Borromean windows of AAABB and its parts, in Gaussian wells

Particles move in the three-dimensional continuum at zero total momentum, with H = Σkᵢpᵢ² + gΣxᵢⱼ v(rᵢⱼ), p = −i∇ and v(r) = −exp(−r²). Here k = ħ²/2m is 1 for A and 1/5 for B, and x is 1.3 for AA, 1 for AB and 0.17 for BB. Like particles are bosons. For AAA, AAB, ABB, AAAB, AABB and AAABB, numbered as written, bound the critical g above which H has negative spectrum. Which can be bound while none of their parts is?

Bounds are rounded outwards (lower ones down, upper ones up), which can only narrow a proved window. The table's ratios come from the printed bounds, and are also rounded outwards.

Counting nodes at zero energy shows that p² + gv first binds at g₀ ∈ [2.684, 2.6841]. So a pair binds at g₀(kᵢ + kⱼ)/x, which is in [4.129, 4.130] for AA, [3.220, 3.221] for AB and [6.315, 6.316] for BB.
If the kinetic energy T is at least Σaᵢⱼpᵢⱼ², with each pᵢⱼ conjugate to rᵢⱼ, then H ≥ 0 for g ≤ g₀ min(a/x). The naive shares (kᵢ + kⱼ)/(number of bodies − 1) drop each pair's overall motion, and Hall and Post's (kᵢ + kⱼ)(mᵢ + mⱼ)/Σm do not. Better still, take a simplex with squared edges Dᵢⱼ, put (Dⱼₗ − Dᵢₗ)/2Dᵢⱼ of each spectator's pₗ into pᵢⱼ, match T whenever pᵢ = −pⱼ and the rest vanish, and tune D until a is nearly proportional to x. Shares and their equations are exact rationals, used unrounded, and decimals of a/x are rounded down. In the other direction, a trial state has negative energy above g = ⟨T⟩/⟨−Σxv⟩.

AAA. For AA, the naive a/x = 10/13 gives 2.064, and Hall and Post's 40/39 gives 2.752. A Gaussian with ⟨r²⟩ ≈ 3.00 has ⟨T⟩ ≤ 3.001 and ⟨Σxv⟩ ≤ −0.7505, so its energy is negative from g = 3.999.

AAB. For AA and AB, the naive a/x = (10/13, 3/5) gives 1.610, and Hall and Post's (0.4395, 36/35) gives only 1.179. Edges D₁₂ = 36 and D₁₃ = 25 give p₁₂ = (p₁ − p₂)/2 and p₁₃ = (p₁ − p₃)/2 − (11/50)p₂. Matching needs
a₁₂ + (648/625) a₁₃ = 2
(1/4) a₁₂ + (674/625) a₁₃ = 6/5
so T = (713/640) p₁₂² + (875/1024) (p₁₃² + p₂₃²). Now a/x ≥ (0.8569, 0.8544), and nothing binds up to 2.293. A Gaussian with ⟨r²⟩ ≈ (3.79, 2.71) has ⟨T⟩ ≤ 2.081 and ⟨Σxv⟩ ≤ −0.6216, so its energy is negative from g = 3.348.

ABB. For AB and BB, the naive a/x = (3/5, 20/17) gives 1.610, and Hall and Post's (0.6545, 2.139) gives 1.756. Edges D₁₂ = 31 and D₂₃ = 24 give p₁₂ = (p₁ − p₂)/2 − (7/62)p₃ and p₂₃ = (p₂ − p₃)/2. Matching needs
1.3757 a₁₂ + (1/4) a₂₃ ≈ 1.2
0.2997 a₁₂ + a₂₃ ≈ 0.4
so T = 0.84568 (p₁₂² + p₁₃²) + 0.14656 p₂₃². Now a/x ≥ (0.8456, 0.8621), and nothing binds up to 2.269. A Gaussian with ⟨r²⟩ ≈ (3.07, 2.43) has ⟨T⟩ ≤ 1.376 and ⟨Σxv⟩ ≤ −0.4160, so its energy is negative from g = 3.308.

AAAB. For AA and AB, the naive a/x = (20/39, 2/5) gives 1.073, and Hall and Post's (5/13, 9/10) gives only 1.032. Edges D₁₂ = 29 and D₁₄ = 20 give p₁₂ = (p₁ − p₂)/2 and p₁₄ = (p₁ − p₄)/2 − (9/40)(p₂ + p₃). Matching needs
(3/2) a₁₂ + 1.0513 a₁₄ ≈ 2
(1/2) a₁₂ + 1.1513 a₁₄ ≈ 1.2
so T ≈ 0.8666 (p₁₂² + p₁₃² + p₂₃²) + 0.6660 (p₁₄² + p₂₄² + p₃₄²). Now a/x ≥ (0.6666, 0.6659), and nothing binds up to 1.787. A Gaussian with ⟨r²⟩ ≈ (3.60, 2.56) has ⟨T⟩ ≤ 3.383 and ⟨Σxv⟩ ≤ −1.295, so its energy is negative from g = 2.613.

AABB. For AA, AB and BB, the naive a/x = (20/39, 2/5, 0.7843) gives 1.073, and Hall and Post's (10/39, 3/5, 1.960) gives only 0.688. Edges D₁₂ = 90, D₁₃ = 66 and D₃₄ = 45 give p₁₂ = (p₁ − p₂)/2, p₁₃ = (p₁ − p₃)/2 − (2/11)p₂ − (7/44)p₄ and p₃₄ = (p₃ − p₄)/2. Matching needs
a₁₂ + 1.8595 a₁₃ ≈ 2
(1/4) a₁₂ + 1.5362 a₁₃ + (1/4) a₃₄ ≈ 1.2
0.4649 a₁₃ + a₃₄ ≈ 0.4
so T ≈ 0.8318 p₁₂² + 0.6282 (p₁₃² + p₁₄² + p₂₃² + p₂₄²) + 0.1080 p₃₄². Now a/x ≥ (0.6398, 0.6282, 0.6350), and nothing binds up to 1.686. A Gaussian with ⟨r²⟩ ≈ (3.88, 2.90, 2.04) has ⟨T⟩ ≤ 2.554 and ⟨Σxv⟩ ≤ −1.035, so its energy is negative from g = 2.468.

AAABB. For AA, AB and BB, the naive a/x = (5/13, 3/10, 10/17) gives 0.805, and Hall and Post's (0.2366, 0.5538, 1.809) gives only 0.635. Edges D₁₂ = 88, D₁₄ = 63 and D₄₅ = 40 give p₁₂ = (p₁ − p₂)/2, p₁₄ = (p₁ − p₄)/2 − (25/126)(p₂ + p₃) − (23/126)p₅ and p₄₅ = (p₄ − p₅)/2. Matching needs
(3/2) a₁₂ + 1.9511 a₁₄ ≈ 2
(1/2) a₁₂ + 1.6483 a₁₄ + (1/4) a₄₅ ≈ 1.2
0.6047 a₁₄ + a₄₅ ≈ 0.4
so T ≈ 0.6676 (p₁₂² + p₁₃² + p₂₃²) + 0.5118 (p₁₄² + p₁₅² + p₂₄² + p₂₅² + p₃₄² + p₃₅²) + 0.09054 p₄₅². Now a/x ≥ (0.5135, 0.5117, 0.5325), and nothing binds up to 1.373. A Gaussian with ⟨r²⟩ ≈ (3.77, 2.77, 1.84) has ⟨T⟩ ≤ 3.806 and ⟨Σxv⟩ ≤ −1.894, so its energy is negative from g = 2.010.

Sums of correlated Gaussians (their number and time in brackets) give upper bounds. The last column is the critical g relative to the g at which one of the cluster's pairs first binds, so it is at most 1.
cluster | critical g ≥ | ≤, small basis | ≤, large basis | ratio
AAA | 2.752 | 3.281 (8, 0.3 s) | 3.279 (32, 2.4 s) | [0.666, 0.795]
AAB | 2.293 | 2.750 (8, 0.1 s) | 2.732 (32, 1 s) | [0.711, 0.849]
ABB | 2.269 | 2.707 (8, 0.2 s) | 2.699 (32, 1.3 s) | [0.704, 0.839]
AAAB | 1.787 | 2.270 (6, 0.2 s) | 2.257 (28, 3.3 s) | [0.554, 0.701]
AABB | 1.686 | 2.137 (10, 0.6 s) | 2.132 (48, 7.3 s) | [0.523, 0.663]
AAABB | 1.373 | 1.792 (6, 0.5 s) | 1.785 (28, 14 s) | [0.426, 0.555]
AAA is bound with no bound part for 3.279 < g ≤ 4.129. AAB is bound with no bound part for 2.732 < g ≤ 3.220. ABB is bound with no bound part for 2.699 < g ≤ 3.220. AAAB is bound with no bound part for 2.257 < g ≤ 2.293. AABB is bound with no bound part for 2.132 < g ≤ 2.269. AAABB has negative spectrum before any pair does, but AABB is only excluded up to 1.686, so which of them binds first is undecided.